Critical couplings of two, three and many bosons with the attraction r·e^(−r) + e^(−3r)

In the 3D continuum (ħ = 1), N bosons have H = Σ pᵢ²/2 − gΣ v(rᵢⱼ), with v = r·e^(−r) + e^(−3r). Let g(N) be the infimum of the g at which H takes negative values. Bound g(3), and compare with g(2).

Final and intermediate bounds are rounded outwards (lower ones down, upper ones up), with the terms of ⟨v⟩ rounded down and the closing ranges of g inwards. Gaps come from the printed bounds.

1. Reduction to a pair. Since Σ pᵢ² ≥ Σ (pᵢ − pⱼ)²/N, H is at least 2/N of a sum of two-body Hamiltonians with coupling Ng/2. So g(N) ≥ 2g(2)/N. As v ≥ 0, by Birman and Schwinger 1/g(2) is the largest eigenvalue of the s-wave kernel K = √v(r)·min(r, r′)·√v(r′) on r > 0. No eigenvalue is negative, so the largest lies between tr K²/tr K and √(tr K²) ≤ tr K.

2. The trace. tr K = ∫rv dr = 2 + 1/9 = 19/9, so g(2) ≥ 0.4736 and g(3) ≥ 2·0.4736/3 = 592/1875 ≥ 0.3157.

3. The trace of the square. tr K² = 2∫vI dr, where I = ∫₀ʳ s²v ds = 164/27 − (6 + 6r + 3r² + r³)e^(−r) − (2/27 + 2r/9 + r²/3)e^(−3r). Collecting equal exponents, tr K² = 2(164/27 − 39/8 + 164/81 − 869/432 − 7/324) = 1543/648. So 0.6480 ≤ 1/√(tr K²) ≤ g(2) ≤ tr K/tr K² ≤ 0.8866, and g(3) ≥ 2·0.6480/3 = 0.432.

4. Three bosons. In exp(−(1/8)(r₁₂ + r₁₃ + r₂₃)), integrating out the third particle gives r₁₂ the density (r²/56 + r³/224 + r⁴/2688)e^(−r/2), so ⟨v⟩ ≥ 0.021164 + 0.014109 + 0.003919 + 0.000832 + 0.000178 + 0.000016 = 0.040218. By parts, the kinetic energy for each pair is (1/8)⟨1/r⟩ = 5/224, and ⟨H⟩ < 0 once g⟨v⟩ exceeds it. So g(3) ≤ (5/224)/0.040218 ≤ 0.5551.

5. Many bosons. With all in e^(−r/3), r₁₂ has the density (r²/54 + r³/81 + 2r⁴/729)e^(−2r/3), so ⟨v⟩ ≥ 0.0144 + 0.02304 + 0.01536 + 0.000751 + 0.000409 + 0.000099 = 0.054059. The relative kinetic energy is (1/18)(N − 1), against gN(N − 1)⟨v⟩/2. So N·g(N) ≤ (1/9)/0.054059 ≤ 2.056, while step 1 gives N·g(N) ≥ 1.296.

Result: 0.432 ≤ g(3) ≤ 0.5551. Relative to the lower bound on g(2), 0.6480, the gaps are 36.9% (trace) and 19.0% (trace of the square). For 0.5551 < g < 0.6480, three bind and two don't. For 0.4112 < g < 0.432, five have negative energy and three don't. Numerically g(2) ≈ 0.6592 (uncertified).

Second case. N bosons have H = Σ pᵢ²/2 − gΣ v(rᵢⱼ), with v = r·e^(−r) + 6e^(−3r).

1. Reduction to a pair. As in the last case.

2. The trace. tr K = ∫rv dr = 2 + 2/3 = 8/3, so g(2) ≥ 0.375 and g(3) ≥ 2·0.375/3 = 0.25.

3. The trace of the square. tr K² = 2∫vI dr, where I = ∫₀ʳ s²v ds = 58/9 − (6 + 6r + 3r² + r³)e^(−r) − (4/9 + 4r/3 + 2r²)e^(−3r). Collecting equal exponents, tr K² = 2(58/9 − 39/8 + 116/9 − 869/72 − 7/9) = 29/9. So 0.5570 ≤ 1/√(tr K²) ≤ g(2) ≤ tr K/tr K² ≤ 0.8276, and g(3) ≥ 2·0.5570/3 = 557/1500 ≥ 0.3713.

4. Three bosons. In exp(−(1/6)(r₁₂ + r₁₃ + r₂₃)), integrating out the third particle gives r₁₂ the density (8r²/189 + 8r³/567 + 8r⁴/5103)e^(−2r/3), so ⟨v⟩ ≥ 0.032914 + 0.026331 + 0.008777 + 0.010303 + 0.002810 + 0.000340 = 0.081475. By parts, the kinetic energy for each pair is (1/6)⟨1/r⟩ = 5/126, and ⟨H⟩ < 0 once g⟨v⟩ exceeds it. So g(3) ≤ (5/126)/0.081475 ≤ 0.4871.

5. Many bosons. With all in e^(−0.4r), r₁₂ has the density (0.032r² + 0.0256r³ + 64r⁴/9375)e^(−0.8r), so ⟨v⟩ ≥ 0.018289 + 0.032515 + 0.024085 + 0.006998 + 0.004419 + 0.001240 = 0.087546. The relative kinetic energy is 0.08(N − 1), against gN(N − 1)⟨v⟩/2. So N·g(N) ≤ 0.16/0.087546 ≤ 1.828, while step 1 gives N·g(N) ≥ 1.114.

Result: 0.3713 ≤ g(3) ≤ 0.4871. Relative to the lower bound on g(2), 0.5570, the gaps are 42.6% (trace) and 20.8% (trace of the square). For 0.4871 < g < 0.5570, three bind and two don't. For 0.3656 < g < 0.3713, five have negative energy and three don't. Numerically g(2) ≈ 0.5744 (uncertified).

Third case. N bosons have H = Σ pᵢ²/2 − gΣ v(rᵢⱼ), with v = r·e^(−r) + 27e^(−3r).

1. Reduction to a pair. As in the last case.

2. The trace. tr K = ∫rv dr = 2 + 3 = 5, so g(2) ≥ 0.2 and g(3) ≥ 2·0.2/3 = 2/15 ≥ 0.1333.

3. The trace of the square. tr K² = 2∫vI dr, where I = ∫₀ʳ s²v ds = 8 − (6 + 6r + 3r² + r³)e^(−r) − (2 + 6r + 9r²)e^(−3r). Collecting equal exponents, tr K² = 2(8 − 39/8 + 72 − 869/16 − 63/4) = 81/8. So 0.3142 ≤ 1/√(tr K²) ≤ g(2) ≤ tr K/tr K² ≤ 0.4939, and g(3) ≥ 2·0.3142/3 = 1571/7500 ≥ 0.2094.

4. Three bosons. In exp(−(1/4)(r₁₂ + r₁₃ + r₂₃)), integrating out the third particle gives r₁₂ the density (r²/7 + r³/14 + r⁴/84)e^(−r), so ⟨v⟩ ≥ 0.05357 + 0.05357 + 0.02232 + 0.12053 + 0.04520 + 0.00753 = 0.30272. By parts, the kinetic energy for each pair is (1/4)⟨1/r⟩ = 5/56, and ⟨H⟩ < 0 once g⟨v⟩ exceeds it. So g(3) ≤ (5/56)/0.30272 ≤ 0.2950.

5. Many bosons. With all in e^(−2r/3), r₁₂ has the density (4r²/27 + 16r³/81 + 64r⁴/729)e^(−4r/3), so ⟨v⟩ ≥ 0.02998 + 0.06854 + 0.06527 + 0.09831 + 0.09075 + 0.03723 = 0.39008. The relative kinetic energy is (2/9)(N − 1), against gN(N − 1)⟨v⟩/2. So N·g(N) ≤ (4/9)/0.39008 ≤ 1.140, while step 1 gives N·g(N) ≥ 0.6284.

Result: 0.2094 ≤ g(3) ≤ 0.2950. Relative to the lower bound on g(2), 0.3142, the gaps are 51.5% (trace) and 27.2% (trace of the square). For 0.2950 < g < 0.3142, three bind and two don't. For 0.19 < g < 0.2094, six have negative energy and three don't. Numerically g(2) ≈ 0.3285 (uncertified).